The order of 2 forms of CHSi⁻, by two-sided energy bounds

A. HCSi⁻ is linear, in the order H–C–Si along z. It has C–H = 1.09 Å and C–Si = 1.65 Å. Its state is the lowest ¹A₁ in C₂v, from 5σ² 6σ² 7σ² 2π⁴.
B. HSiC⁻ is linear, in the order H–Si–C along z. It has Si–H = 1.52 Å and Si–C = 1.69 Å. Its state is the lowest ¹A₁ in C₂v, from 5σ² 6σ² 7σ² 2π⁴.

At each geometry Ĥ is the Coulomb Hamiltonian of 10 electrons (12 more are frozen) in 9 orbitals: the highest occupied orbitals of restricted Hartree–Fock in aug-cc-pVDZ, and the virtual combinations that complete the STO-3G space by largest overlap. Its rounded integrals define a finite-basis problem, not the continuum one. Bound the energy differences, in mEh, from k Lanczos steps on each Hartree–Fock (HF) determinant. Bounds are rounded outwards. Widths are taken from the printed bounds; other table entries, intermediate steps and diagnostics use unrounded values.

As exceptions, Ritz differences, bounds on differences and percentages based on them come from bounds that are already rounded. The percentage after “at least” is rounded down.

Count each spectrum from its own HF energy (−327.290 Eh for A), so that the first Lanczos element is a₁ = 0. Later diagonal elements are a_k, and off-diagonal ones b_k. β is the second level rounded down, proved by an untimed Cholesky factorization of the whole matrix with its lowest state lifted. Percentages are the largest uncertified weights of excitations.
form | HF energy | states | second level | β | largest part of b₁² | b₁ | a₂ | b₂
A | 0 | 1436 | 95% 2π → 3π | 183 | 28% 2π² → 3π² | 380.45 | 1670.37 | 778.10
B | 113.86875 | 1436 | 92% 2π → 3π | 145 | 30% 2π² → 3π² | 385.68 | 1424.42 | 746.65

The lowest Ritz value U is an upper bound, and Temple's U − σ²/(β − U) a lower one. Lehmann's, the best from the same moments, is the lowest level after adding the diagonal element that makes β an eigenvalue. Take k = 2. For A, U = 1670.37/2 − √(1670.37²/4 + 380.45²) ≈ −82.57, with the residual σ = 778.10×82.57/√(380.45² + 82.57²) = 165.03, so Temple gives −82.57 − 165.03²/265.57 ≈ −185.2. Lehmann's extra element is 183 + 778.10²/(1670.37 − 183 + 380.45²/183) = 448.7, which gives −168.7. For B, U = 1424.42/2 − √(1424.42²/4 + 385.68²) ≈ −97.72, with the residual σ = 746.65×97.72/√(385.68² + 97.72²) = 183.38, so Temple gives −97.72 − 183.38²/242.72 ≈ −236.3. Lehmann's extra element is 145 + 746.65²/(1424.42 − 145 + 385.68²/145) = 386.8, which gives −211.4.

To enclose the difference between B and A (uncertified, 92.18), start from that of the HF energies, add a bound on the first one's correlation energy, and subtract the opposite bound on the second's. The correlation energies shown use Lehmann's bound:
k | ms | correlation, A | correlation, B | Ritz difference (no bound) | Temple | Lehmann | width/difference
1 | 4 | [−791.0, 0] | [−1025.9, 0] | 113.9 | [−912.1, 904.9] | [−912.1, 904.9] | 20
2 | 7 | [−168.7, −82.5] | [−211.4, −97.7] | 98.7 | [−40.0, 201.4] | [−15.1, 184.9] | 2.2
3 | 9 | [−114.6, −94.3] | [−139.2, −113.9] | 94.27 | [59.6, 122.5] | [68.9, 114.6] | 0.50
4 | 11 | [−103.8, −97.5] | [−125.9, −117.9] | 93.47 | [80.6, 103.4] | [85.4, 99.8] | 0.16
6 | 15 | [−99.60, −98.92] | [−121.5, −119.9] | 92.89 | [89.28, 94.10] | [91.28, 93.57] | 0.025
8 | 19 | [−99.208, −99.117] | [−120.95, −120.64] | 92.35 | [91.475, 92.523] | [92.035, 92.437] | 0.0044
10 | 23 | [−99.159, −99.147] | [−120.852, −120.795] | 92.22 | [92.044, 92.241] | [92.163, 92.233] | 0.00076

Against the uncertified −99.15 and −120.83, the printed upper bounds at k = 4 are off by 1.65 and 2.93, which cancel to 1.28 in their difference. In the enclosure they add, along with Lehmann's 4.65 and 5.07, to 14.3 before its own rounding. The first row to prove that B lies above A is k = 3. Correlation within this space lowers the difference by at least 19%.

form | largest weights (uncertified) | correlation, k = 10 | above A | kJ/mol | CCSD(T), kJ/mol
A | 92% RHF and 4.0% 2π² → 3π² | [−99.159, −99.147] | 0 | 0 | 0
B | 89% RHF and 4.2% 2π² → 3π² | [−120.852, −120.795] | [92.163, 92.233] | [241.97, 242.16] | 231.3

No other symmetry of the same spin in this space falls below these bounds. The last column, uncertified, correlates the valence electrons in all of aug-cc-pVDZ. It puts B 4.4% below the middle of its interval.